Effective mass along ∇x from the ground state's density, in a base-centred orthorhombic lattice with space group Cmmm

In the infinite continuum, H = −∇² + (∇²√ρ)/√ρ has ground state √ρ, where

ρ = 1 + 0.15 C₁ − 0.4 C₂
C₁ = cos z
C₂ = cos x cos y cos z

The coordinates are the phases of the reciprocal basis vectors, in which ∇² = ∂x² + 0.75∂y² + 1.25∂z². For small k along ∇x the lowest band is φ|k|². Bound φ = m/m*, which is also a mean-field condensate's superfluid fraction at this density.

Bounds are rounded outwards (lower ones down, upper ones up). Percentages come from the printed numbers.

For periodic u, the state √ρ exp(iκ(x + u)) has energy κ²J, where J = ⟨ρ|∇(x + u)|²⟩ is a mean over the cell. The best u is exact to order κ², so φ = min J. Term by term, 0.45 ≤ ρ ≤ 1.55, so φ ≥ 0.45. By Cauchy–Schwarz, any conserved current also gives a lower bound. A uniform one gives φ ≥ 1/⟨1/ρ⟩ ≥ 0.96, and straight streamlines (Leggett) the mean of each line's harmonic mean, φ ≥ 0.97. At fixed x, ρ averages to 1, so no u(x) improves on φ ≤ 1.

Any u has a residual r = ∇·ρ∇(x + u), and correcting it would lower J by exactly ⟨r (−∇·ρ∇)⁻¹ r⟩. Replacing ρ there by its extremes puts the minimum between J − R/0.45 and J − R/1.55, where R = ⟨r (−∇²)⁻¹ r⟩. These seven waves are needed, with −∇²f = tf:

wave | t | mean square
f₁ = sin x cos y cos z | 3 | 1/8
f₂ = sin x cos y | 1.75 | 1/4
f₃ = sin 2x | 4 | 1/2
f₄ = sin x cos y cos 2z | 6.75 | 1/8
f₅ = sin 2x cos 2y | 7 | 1/4
f₆ = sin 2x cos 2z | 9 | 1/4
f₇ = sin 2x cos 2y cos 2z | 12 | 1/8

∇x·∇C₁ = 0 and ∇x·∇C₂ = −f₁. So u = 0 has r = 0.4 f₁ and R = 0.4²×(1/8)/3 ≈ 0.006667, giving 0.9851 ≤ φ ≤ 0.9957. Next vary u in f₁.

−∇·(C₁∇f₁) = (7/8) f₂ + (17/8) f₄
−∇·(C₂∇f₁) = (1/4) f₃ + (7/16) f₅ + (9/16) f₆ + (3/4) f₇

With coefficient c₁, J = 1 − 0.1 c₁ + 0.375 c₁². Near its minimum, u = 0.13 f₁ has J ≈ 0.993338 and
r = 0.01 f₁ − 0.0170625 f₂ + 0.013 f₃ − 0.0414375 f₄ + 0.02275 f₅ + 0.02925 f₆ + 0.039 f₇.
Then R ≈ 0.0001568 (its largest parts being 27% from f₂, 20% from f₄ and 15% from f₆), so 0.99298 ≤ φ ≤ 0.99324. The best u has the symmetry of ∇x·∇ρ, and all such waves up to a cutoff give:

symmetrized waves in u | J ≤ | φ ≥ | φ ≤ | width/(1 − φ) | time
2 with t ≤ 3 | 0.99329 | 0.99302 | 0.99322 | 2.9% | 1 ms
5 with t ≤ 6.75 | 0.99324 | 0.99308 | 0.99319 | 1.6% | 0.7 ms
11 with t ≤ 9.75 | 0.993183 | 0.993135 | 0.993169 | 0.50% | 0.7 ms
26 with t ≤ 19 | 0.99315974 | 0.99315850 | 0.99315938 | 0.013% | 0.8 ms
59 with t ≤ 33 | 0.99315910 | 0.99315906 | 0.99315909 | 0.00044% | 1 ms

So 1.00688803 ≤ m*/m ≤ 1.00688807. Second order in ρ − 1 gives 1 − 0.006667, which is provably too high, by about 2.5% of 1 − φ. Along ∇y, φ lies in [0.99487, 0.99488], so that direction is lighter. Along ∇z, φ lies in [0.97985, 0.97986], so that direction is heavier.

Changing the modulation gives:

ρ | second order | certified φ
1 + 0.075 C₁ − 0.2 C₂ | 0.99833 | [0.99832, 0.99833]
1 − 0.4 C₂ | 0.99333 | [0.99324, 0.99325]
1 + 0.15 C₁ | 1 | 1